Moment hierarchy for the spin-1/2 Heisenberg model on a bond-depleted face-centred cubic lattice, J = (1, 0.2, 0.6)

Spins 1/2 sit on an infinite face-centred cubic lattice with 1/3 of its bonds removed. Its 3D cell has two sites (A1, A2), and A2(−1,1,0) is A2 shifted by (−1,1,0) cells. Each cell's eight bonds form three symmetry classes:
class 1, J₁ = 1: A1–A2, A1–A2(−1,1,0), A1–A2(1,0,1), A1–A2(0,1,1) (making sheets)
class 2, J₂ = 0.2: A1–A1(1,0,0), A2–A2(0,1,0) (making chains)
class 3, J₃ = 0.6: A1–A1(1,−1,0), A2–A2(1,−1,0) (making chains)
H = Σ J Sᵢ·Sⱼ counts each bond once, with ħ = 1. Bound the ground-state energy per site, e.

Bounds and proved ranges are rounded outwards (lower ends down, upper ends up), and a tiny safety margin can shift even round values. Gaps and percentages come from the printed numbers.

Let c₁, c₂, c₃ be the means of ⟨S·S⟩ over each class. Then e = 2c₁ + 0.2 c₂ + 0.6 c₃. Squares give a first bound. Their four-spin terms cancel by S×S = iS, and an unbonded pair is given its extreme S·S.
Let S be A1's spin, and L₁ the sum over A2, A2(−1,1,0), A2(1,0,1), A2(0,1,1), L₂ the sum over A1(1,0,0), A1(−1,0,0) and L₃ the sum over A1(1,−1,0), A1(−1,1,0). For U = −2.9 S − 0.5 L₁ − 0.1 L₂ − 0.2 L₃ + iS×(L₁ + 0.2 L₂ + 0.4 L₃) and V = 1.5 + S·(L₁ + 0.2 L₂ + 0.4 L₃),
  0 ≤ U†·U + V² = 8.5575 + 9.7 S·L₁ + 2.26 S·L₂ + 4.36 S·L₃ + L₁² + 0.4 L₁·L₂ + 0.8 L₁·L₃ + 0.04 L₂² + 0.16 L₂·L₃ + 0.16 L₃².
On average S·L₁ = 4c₁, S·L₂ = 2c₂, S·L₃ = 2c₃, L₁² ≤ 5 + 4c₃, L₁·L₂ ≤ 2, L₁·L₃ ≤ 1 + 4c₁, L₂² ≤ 2, L₂·L₃ ≤ 1 and L₃² ≤ 2, so 42c₁ + 4.52 c₂ + 12.72 c₃ ≥ −15.7175.
Multiplying by 1/21 gives e ≥ −0.74846 + R, with the remainder R = −0.01524 c₂ − 0.00572 c₃ (rounded away from zero). Since c₂ ≤ 1/4 and c₃ ≤ 1/4, R ≥ −0.00524. So e ≥ −0.7537.

Any state bounds e from above. These repeat a unit along the given cell vectors, perhaps with commuting or disjoint gates on top, so that interval arithmetic can evaluate them on the infinite lattice.
optimized unit | repeated by | e ≤
four unentangled spins | (1,1,0) (1,0,1) (1,−1,0) | −0.4 + 10⁻⁶
four spins with 16 commuting gates exp(−iθSᶻSᶻ), one a bond, in local axes | (1,1,0) (1,0,1) (1,−1,0) | −0.5500
two 12-site clusters | (2,1,1) (2,−1,−1) (1,−2,1) | −0.5344
one 16-site cluster joined by four 4-site gates | (3,−1,0) (1,−2,1) (0,1,1) | −0.5724

The matrix ⟨P†Q⟩ over any list of operators is positive semidefinite in every state. A ground state averaged over symmetries keeps its energy, so entries can be equated under translations and 4 point operations, and many vanish or coincide by spin symmetries and time reversal. Optimizing over the remaining entries, or moments, is a semidefinite program, whose dual certificate is verified in interval arithmetic. The list is centred on A1, with 1 included, and reach is the sum of an operator's sites' distances from the centre, in bonds. For example, with A1, A2, A1(1,0,0) as sites 0 to 2, the matrix's real part, summed over components, includes
P \ Q | S₀ | S₁ | S₂ | iS₀×S₁ | iS₀×S₂
S₀ | 3/4 | c₁ | c₂ | −c₁ | −c₂
S₁ | c₁ | 3/4 | ⟨S₁·S₂⟩ | c₁ | 0
S₂ | c₂ | ⟨S₁·S₂⟩ | 3/4 | 0 | c₂
iS₀×S₁ | −c₁ | c₁ | 0 | 3/8 − (1/2)c₁ | (1/2)⟨S₁·S₂⟩
iS₀×S₂ | −c₂ | 0 | c₂ | (1/2)⟨S₁·S₂⟩ | 3/8 − (1/2)c₂

rung | operators added (how many) | moments | e ≥ | relative gap to −0.5724 | uncertified c₁, c₂, c₃ | seconds
1 | Sᵢ to reach 1 (9) | 15 | −1.2251 | 114% | −0.625, −0.750, 0.291 | <0.1
2 | Sᵢ to reach 2 (39) | 88 | −1.2063 | 111% | −0.687, −0.687, 0.510 | <0.1
3 | Sᵢ·Sⱼ on bonds to reach 2 (14) | 110 | −0.8038 | 40% | −0.371, −0.286, −0.008 | <0.1
4 | Sᵢ×Sⱼ on bonds to reach 2 (14) | 148 | −0.6488 | 13% | −0.333, −0.149, 0.080 | <0.1
5 | rank-2 SᵢSⱼ on bonds to reach 2 (14) | 148 | −0.6488 | 13% | −0.333, −0.149, 0.080 | <0.1
6 | products of spins two steps apart to reach 2 (156) | 1210 | −0.6354 | 11% | −0.331, −0.142, 0.091 | 0.8
7 | three-spin products to reach 2 (112) | 1210 | −0.6314 | 10% | −0.328, −0.148, 0.089 | 2
8 | Sᵢ×Sⱼ on bonds to reach 4 (94) | 4057 | −0.6166 | 7.7% | −0.325, −0.142, 0.104 | 19
Rank 2 is the symmetric traceless part of the tensor product, and pairs two steps apart get all three products. Three-spin products live on connected triples, as Sᵢ(Sⱼ·Sₖ) and Sᵢ·(Sⱼ×Sₖ). The levels of a six-arm star require 4c₁ + 2c₂ ≥ −2, but rungs 1, 2 and 3 have −4.000, −4.122 and −2.056. Rung 4 has −1.630.

Starting from rung 7's −0.6314, each group of operators is either dropped or extended by one shell, and the extensions' gains were used to choose rung 8:
operators | e ≥ if dropped | next reach (how many) | moments | e ≥ if extended
Sᵢ | −0.6341 | not run | – | –
Sᵢ·Sⱼ on bonds | −0.6314 | 3 (58) | 1982 | −0.6286
Sᵢ×Sⱼ on bonds | −0.6327 | 3 (58) | 2733 | −0.6173
rank-2 SᵢSⱼ on bonds | −0.6314 | not run | – | –
products of spins two steps apart | −0.6418 | not run | – | –
three-spin products | −0.6354 | not run | – | –
Dropping products of spins two steps apart costs most, 0.0104 or 18% of that rung's gap. Of the extensions that were run, that of Sᵢ×Sⱼ on bonds gains most, 0.0141 or 24% of that rung's gap. Adding Sᵢ·Sⱼ on bonds gained 0.4025 at first, but none of that is lost by dropping them now.

Rung 8 raises the −0.7537 worked out above to −0.6166, with a separate certificate that isn't printed. So −0.6166 ≤ e ≤ −0.5724, which is 0.1724 to 0.2166 below the unentangled state's −0.4. Diagonalizing 18 sites with periods (2,−2,1) (1,2,0) (1,−1,−1) gives an uncertified −0.5505, which the upper bound rules out for the infinite lattice. Minimizing and maximizing a mean under rung 7 and e ≤ −0.5724 bounds it too.
symmetry-averaged mean | rung 8, uncertified | best trial state | proved range
c₁ | −0.325 | −0.329 | −0.356 to −0.220
c₂ | −0.142 | −0.152 | −0.326 to 0.145
c₃ | 0.104 | 0.192 | −0.171 to 0.240
S·S on A1–A1(0,1,0) (2 steps) | −0.117 | not run | −0.304 to 0.172
S·S on A1–A2(0,1,0) (2 steps) | 0.136 | not run | −0.235 to 0.248
S·S on A1–A1(0,0,1) (3 steps) | −0.135 | not run | ≥ −0.485
S·S on A1–A1(1,1,0) (3 steps) | 0.174 | not run | not run
S·S on A1–A1(0,2,0) (4 steps) | 0.141 | not run | not run

At other values of J₂, rung 7 and a state with commuting gates, its repeating unit and angles chosen afresh for each row, give these bounds, beside the rung's uncertified means:
J₂ | e ≥ | e ≤ | relative gap | c₁ | c₂ | c₃ | S·S on A1–A1(0,1,0)
−0.4 | −0.6604 | −0.5845 | 13% | −0.33 | 0.16 | 0.11 | 0.15
−0.2 | −0.6309 | −0.5477 | 15% | −0.33 | 0.13 | 0.09 | 0.13
0 | −0.6114 | −0.4991 | 23% | −0.33 | 0.00 | 0.08 | 0.00
0.4 | −0.6675 | −0.5933 | 13% | −0.32 | −0.21 | 0.10 | −0.14
0.6 | −0.7143 | −0.6424 | 11% | −0.31 | −0.26 | 0.12 | −0.15
1 | −0.8330 | −0.7554 | 10% | −0.29 | −0.33 | 0.14 | −0.15